Lowest level of a quantum-well structure with 100 meV barriers

In this cross-section the outer rectangles reach to infinity. The inner columns are 4, 6 and 5 nm wide, and the inner rows, from the top, 5, 6 and 6 nm high.

  1    2    3    4    5
 [6]  [7]  [8]   9   10
 11  [12] [13] [14]  15
[16] [17]  18  [19] [20]
 21   22   23   24   25

Brackets mark the well material, with V = 0 and effective mass m = 0.06. Elsewhere V = 100 meV and m = 0.067. Bound the lowest level E of −∇·c∇ + V in the plane, where c = (38.1/m) meV·nm², and its binding energy below the continuum of the quantum wells. Where is the coarse lower bound's slack?

Bounds, including those on the binding energy, are rounded outwards (lower ones down, upper ones up). Gaps and binding energies come from the printed bounds.

In meV and nm, c = 635.0 in the well and 568.7 outside. Motion along any one column or row costs at least that line's one-dimensional lowest level ε.

line | well widths | ε ≥
column 1, 6, 11, 16, 21 | 5 nm and 6 nm | 43.6
column 2, 7, 12, 17, 22 | 17 nm | 12.4
column 3, 8, 13, 18, 23 | 11 nm | 23
column 4, 9, 14, 19, 24 | 12 nm | 20.5
column 5, 10, 15, 20, 25 | 6 nm | 45.4
row 1, 2, 3, 4, 5 | no well | 100
row 6, 7, 8, 9, 10 | unbounded | 0
row 11, 12, 13, 14, 15 | 15 nm | 15
row 16, 17, 18, 19, 20 | unbounded and unbounded | 0
row 21, 22, 23, 24, 25 | no well | 100

The outermost lines put the continuum's edge between 43.6984 and 43.6985. With ε as the potential along the other axis, and the smaller c throughout, the adiabatic bound is E ≥ 28.5 by columns and 18.9 by rows. Hard walls around a 10×11 nm rectangle give E ≤ 635.0×221π²/12100 ≤ 114.5, too high to show binding.

Hersch's method gives each shared border its own number p, and adds p∫ψ² over that border to the energy on one side and −p∫ψ² on the other, which changes nothing in total. Each rectangle then separates into intervals with these Robin coefficients at their ends (c∂ψ/∂n + pψ = 0), and E is at least the lowest rectangle's level. The table gives each interval's two coefficients and its ground state, with rounded constants and coordinates measured within the rectangle, and adds up the exact levels, each rounded down.

rectangle | x ends: ground state | y ends: ground state | level ≥
1 | (open, −54): exp(0.0950x) | (−186, open): exp(−0.327y) | 100 − 5.2 − 60.9 = 33.9
2 | (54, −6): cos(0.134x − 0.62) | (−208, open): exp(−0.366y) | 100 + 10.2 − 76.1 = 34.1
3 | (6, 126): cos(0.165x − 0.064) | (−216, open): exp(−0.380y) | 100 + 15.5 − 82.1 = 33.4
4 | (−126, 142): sinh(0.218(5−x) + 1.3) | (−150, open): exp(−0.264y) | 100 − 27.1 − 39.6 = 33.3
5 | (−142, open): exp(−0.250x) | (−132, open): exp(−0.232y) | 100 − 35.5 − 30.7 = 33.8
6 | (open, −84): exp(0.132x) | (90, 186): cos(0.265y − 0.49) | −11.2 + 44.6 = 33.4
7 | (84, −20): cos(0.136x − 0.77) | (−16, 208): sin(0.184(5−y) + 0.51) | 11.7 + 21.6 = 33.3
8 | (20, 146): cos(0.180x − 0.17) | (−44, 216): sin(0.144(5−y) + 0.40) | 20.5 + 13.2 = 33.7
9 | (−146, 160): sinh(0.255(5−x) + 1.5) | (−132, 150): sinh(0.229(5−y) + 1.3) | 100 − 37.0 − 29.8 = 33.2
10 | (−160, open): exp(−0.281x) | (−112, 132): sinh(0.191(5−y) + 1.2) | 100 − 45.1 − 20.9 = 34.0
11 | (open, −130): exp(0.229x) | (−96, −90): cosh(0.254(6−y) − 0.73) | 100 − 29.8 − 36.9 = 33.3
12 | (130, −12): cos(0.184x − 0.84) | (64, 16): cos(0.136y − 0.64) | 21.5 + 11.8 = 33.3
13 | (12, 44): cos(0.116x − 0.16) | (142, 44): cos(0.197y − 0.85) | 8.5 + 24.7 = 33.2
14 | (−44, 156): sin(0.118(5−x) + 0.45) | (48, 132): cos(0.197y − 0.37) | 8.9 + 24.5 = 33.4
15 | (−156, open): exp(−0.274x) | (−114, 112): cosh(0.201(6−y) + 2.3) | 100 − 42.8 − 23.0 = 34.2
16 | (open, −50): exp(0.0787x) | (192, 96): cos(0.242y − 0.90) | −4.0 + 37.2 = 33.2
17 | (50, 84): cos(0.221x − 0.34) | (222, −64): sin(0.0644y + 0.18) | 30.9 + 2.6 = 33.5
18 | (−84, −78): cosh(0.235(6−x) − 0.67) | (148, −142): sinh(0.249y + 1.9) | 100 − 31.4 − 35.4 = 33.2
19 | (78, 64): cos(0.202x − 0.55) | (220, −48): sin(0.110y + 0.31) | 25.8 + 7.7 = 33.5
20 | (−64, open): exp(−0.101x) | (192, 114): cos(0.250y − 0.88) | −6.5 + 39.7 = 33.2
21 | (open, −20): exp(0.0352x) | (open, −192): exp(0.338y) | 100 − 0.8 − 64.9 = 34.3
22 | (20, 72): cos(0.191x − 0.18) | (open, −222): exp(0.390y) | 100 + 20.8 − 86.7 = 34.1
23 | (−72, −74): cosh(0.221x − 0.65) | (open, −148): exp(0.260y) | 100 − 27.9 − 38.6 = 33.5
24 | (74, 30): cos(0.181x − 0.62) | (open, −220): exp(0.387y) | 100 + 18.6 − 85.2 = 33.4
25 | (−30, open): exp(−0.0528x) | (open, −192): exp(0.338y) | 100 − 1.6 − 64.9 = 33.5

Hence E ≥ 33.2, set by rectangles 9, 13, 16, 18 and 20. Subdividing tightens this. Each row below uses the optimal p on its grid for the lower bound, and Rayleigh–Ritz with piecewise biquadratic functions for the upper one. Those end in exponential tails.

parts per inner side | per open side | numbers p | lower | upper | gap/binding | time
1 | 1 | 40 | 33.48 | 35.55 | 22% | 8 ms
2 | 2 | 180 | 34.16 | 34.70 | 5.9% | 20 ms
4 | 4 | 760 | 34.407 | 34.504 | 1.1% | 0.1 s
8 | 8 | 3120 | 34.466 | 34.489 | 0.25% | 0.4 s
16 | 17 | 13284 | 34.4822 | 34.4877 | 0.060% | 2.4 s

It binds by 9.2107 to 9.2163 meV (the table divides by the first), where the adiabatic bound allows 15.2 and the certificate 10.5.

With undivided rectangles, the best p makes all 25 levels equal, and their Lagrange multipliers act as probabilities. On the best trial state the 25 inequalities have a total slack of 34.4877 − 33.48 ≈ 1.0. The shares, uncertified, are:

rectangle | multiplier | trial probability | slack
13 | 21.8% | 22.2% | 8.4%
12 | 11.9% | 12.2% | 4.6%
8 | 11.2% | 11.6% | 3.1%
14 | 8.9% | 8.5% | 13.4%
7 | 7.2% | 7.6% | 1.8%
16 | 6.4% | 5.3% | 9.8%
6 | 4.5% | 4.8% | 4.2%
17 | 4.2% | 4.5% | 7.2%
19 | 4.9% | 4.5% | 8.0%
11 | 3.8% | 4.2% | 13.6%
18 | 3.6% | 4.1% | 6.0%
20 | 4.3% | 3.0% | 5.2%
9 | 1.6% | 1.8% | 3.4%
15 | 1.3% | 1.3% | 8.5%
3 | 0.9% | 1.0% | 0.1%
2 | 0.7% | 0.8% | 0.1%
1 | 0.7% | 0.7% | 0.4%
21 | 0.7% | 0.5% | 0.7%
25 | 0.5% | 0.3% | 0.4%
the other six together | 0.9% | 1.1% | 1.1%